A one-dimensional cluster A₃BC with contact forces

The real line holds three bosons A of mass 1, one particle B of mass 1 and one particle C of mass 9. H = Σpᵢ²/2mᵢ + Σgᵢⱼδ(xᵢ − xⱼ) over ten pairs (ħ = 1), where g(AA) = −2, g(AB) = −1, g(AC) = −2 and g(BC) = −4. Is A₃BC stable, and where is the bottom E of its spectrum?

Decimal bounds, including those on the margin of stability, are rounded outwards (lower ones down, upper ones up). Percentages come from the printed bounds.

A pair of reduced mass μ has the cusp exp(−κ|x|), with κ = −μg: κ(AA) = 2 × 1/2 = 1, κ(AB) = 1 × 1/2 = 1/2, κ(AC) = 2 × 9/10 = 9/5 and κ(BC) = 4 × 9/10 = 18/5. So A₂ is bound at −½ × 1 × 2 = −1, AB is bound at −½ × 1/2 × 1 = −1/4, AC is bound at −½ × 9/5 × 2 = −9/5 and BC is bound at −½ × 18/5 × 4 = −36/5.

Hall–Post: the internal kinetic energy is the sum of the pairs' relative ones with weights (mᵢ + mⱼ)/13, and each weight divides that pair's energy. That gives E ≥ −3 × 1/(2/13) − 3 × (1/4)/(2/13) − 3 × (9/5)/(10/13) − (36/5)/(10/13) = −8151/200 = −40.7550.

Barta: E is at least the least Hψ/ψ of any positive ψ. The product ψ of the ten cusps cancels every δ, and decays in each gap at the rate a = Σκ of the pairs spanning it. With vᵢ = −∂ᵢ ln ψ/mᵢ, the ten orderings up to reflection have
ordering | a | v | Hψ/ψ = −Σ½mv² | probability, rounded to sum to 1
AAABC | 43/10, 33/5, 69/10, 9 | −43/10, −23/10, −3/10, −21/10, 1 | −466/25 | 0.0883
AAACB | 43/10, 33/5, 69/10, 51/10 | −43/10, −23/10, −3/10, 1/5, 51/10 | −628/25 | 0.1559
AABAC | 43/10, 33/5, 97/10, 9 | −43/10, −23/10, −31/10, 7/10, 1 | −536/25 | 0.0628
AABCA | 43/10, 33/5, 97/10, 43/10 | −43/10, −23/10, −31/10, 3/5, 43/10 | −689/25 | 0.1315
AACAB | 43/10, 33/5, 42/5, 51/10 | −43/10, −23/10, −1/5, 33/10, 51/10 | −763/25 | 0.1281
AACBA | 43/10, 33/5, 42/5, 43/10 | −43/10, −23/10, −1/5, 41/10, 43/10 | −743/25 | 0.1519
ABAAC | 43/10, 42/5, 97/10, 9 | −43/10, −41/10, −13/10, 7/10, 1 | −581/25 | 0.0494
ABACA | 43/10, 42/5, 97/10, 43/10 | −43/10, −41/10, −13/10, 3/5, 43/10 | −734/25 | 0.1034
ACAAB | 43/10, 97/10, 42/5, 51/10 | −43/10, −3/5, 13/10, 33/10, 51/10 | −754/25 | 0.0871
BAAAC | 51/10, 42/5, 97/10, 9 | −51/10, −33/10, −13/10, 7/10, 1 | −601/25 | 0.0416
The least value, in AACAB, proves E ≥ −763/25 = −30.5200. The probabilities go as 1/Πa, and averaging with their unrounded values gives E ≤ −26.7668.

The v need not be a gradient. Squaring ∂ᵢ + mᵢvᵢ proves E ≥ −max Σ½mv² whenever the separation speeds of two neighbours, before and after their exchange, add up to at least −2g: 4 for AA, 2 for AB, 4 for AC and 8 for BC. The optimum rounds to this, with v reversed and negated in mirror images.
ordering | v | Σ½mv²
AAABC | −4.98, −2.98, −0.98, −2.33, 1.25 | 27.0663
AAACB | −4.71, −2.71, −0.71, 0.37, 4.79 | 27.10425
AABAC | −4.83, −2.83, −3.18, 0.17, 1.19 | 27.112
AABCA | −4.48, −2.48, −3.14, 0.71, 3.69 | 27.1167
AACAB | −4.26, −2.26, −0.12, 2.8, 4.79 | 27.08445
AACBA | −4.18, −2.18, −0.18, 3.97, 3.98 | 27.05885
ABAAC | −4.69, −4.13, −1.78, 0.22, 1.15 | 27.08615
ABACA | −4.31, −4, −1.34, 0.66, 3.73 | 27.1025
ACAAB | −3.81, −0.62, 1.24, 3.24, 4.93 | 27.1579
BAAAC | −5.12, −3.68, −1.68, 0.32, 1.13 | 27.08685
In AACBA, for instance, AA has 2 × 2 = 4, AC has 2 + 2 = 4 with ACABA, CB has 4.15 + 3.85 = 8 with AABCA and BA has 0.01 + 1.99 = 2 with AACAB. Hence E ≥ −27.1579.

For an upper bound, let the rate in a gap depend freely on the two groups that it separates: a = 4.2 for A–A₂BC, 4.9 for B–A₃C, 9.8 for C–A₃B, 6.7 for A₂–ABC, 8.2 for AB–A₂C, 9.8 for AC–A₂B and 7.6 for BC–A₃.
ordering | probability | v | Σ½mv² | contacts Σga
AAABC | 0.0739 | −4.2, −2.5, −0.9, −2.2, 49/45 | 20.11 | −8.4 − 13.4 − 7.6 − 39.2 = −68.6
AAACB | 0.1479 | −4.2, −2.5, −0.9, 0.3, 4.9 | 24.76 | −8.4 − 13.4 − 15.2 − 19.6 = −56.6
AABAC | 0.0573 | −4.2, −2.5, −3.1, 0, 49/45 | 22.09 | −8.4 − 6.7 − 9.8 − 19.6 = −44.5
AABCA | 0.1338 | −4.2, −2.5, −3.1, 28/45, 4.2 | 27.31 | −8.4 − 6.7 − 39.2 − 8.4 = −62.7
AACAB | 0.1371 | −4.2, −2.5, −1/6, 3.3, 4.9 | 29.52 | −8.4 − 13.4 − 16.4 − 4.9 = −43.1
AACBA | 0.1599 | −4.2, −2.5, −1/6, 4, 4.2 | 28.89 | −8.4 − 13.4 − 32.8 − 4.2 = −58.8
ABAAC | 0.0469 | −4.2, −4, −1.6, 0, 49/45 | 23.44 | −4.2 − 8.2 − 19.6 − 19.6 = −51.6
ABACA | 0.1093 | −4.2, −4, −1.6, 28/45, 4.2 | 28.66 | −4.2 − 8.2 − 19.6 − 8.4 = −40.4
ACAAB | 0.0937 | −4.2, −28/45, 1.6, 3.3, 4.9 | 29.29 | −8.4 − 19.6 − 16.4 − 4.9 = −49.3
BAAAC | 0.0402 | −4.9, −3.3, −1.6, 0, 49/45 | 24.07 | −4.9 − 16.4 − 19.6 − 19.6 = −60.5
The unrounded entries give E ≤ −26.9000, and sums of 3, 8 and 24 such functions, with identical particles told apart and then symmetrized, give −26.9636, −26.9878 and −26.9984 (2.7 s).

Against E ≤ −26.9984, relative gaps are 51% for Hall–Post, 13% for Barta and 0.37% for the unrounded v, whose bound is −27.0971 (30 ms). Uncertified, the optimum's multipliers (and the trial state) give probability 0.176 (0.168) to AACBA, 0.137 (0.142) to AAACB and 0.146 (0.140) to AACAB, the trial state's three likeliest orderings, while ⟨δ⟩ is 2.21 (2.18) for AA, 2.16 (2.14) for AB, 3.01 (3.01) for AC and 4.10 (4.10) for BC.

The same bound on the fragments gives thresholds of at least −16.7503 for A + A₂BC, at least −14.1250 for B + A₃C, at least −11.4374 for A₂ + ABC, −56/5 for BC + A₃, at least −6.4253 for AB + A₂C, at least −5.8985 for C + A₃B and at least −3.6832 for AC + A₂B. So A₃BC is stable, by at least 10.2481, or about 38% of |E|.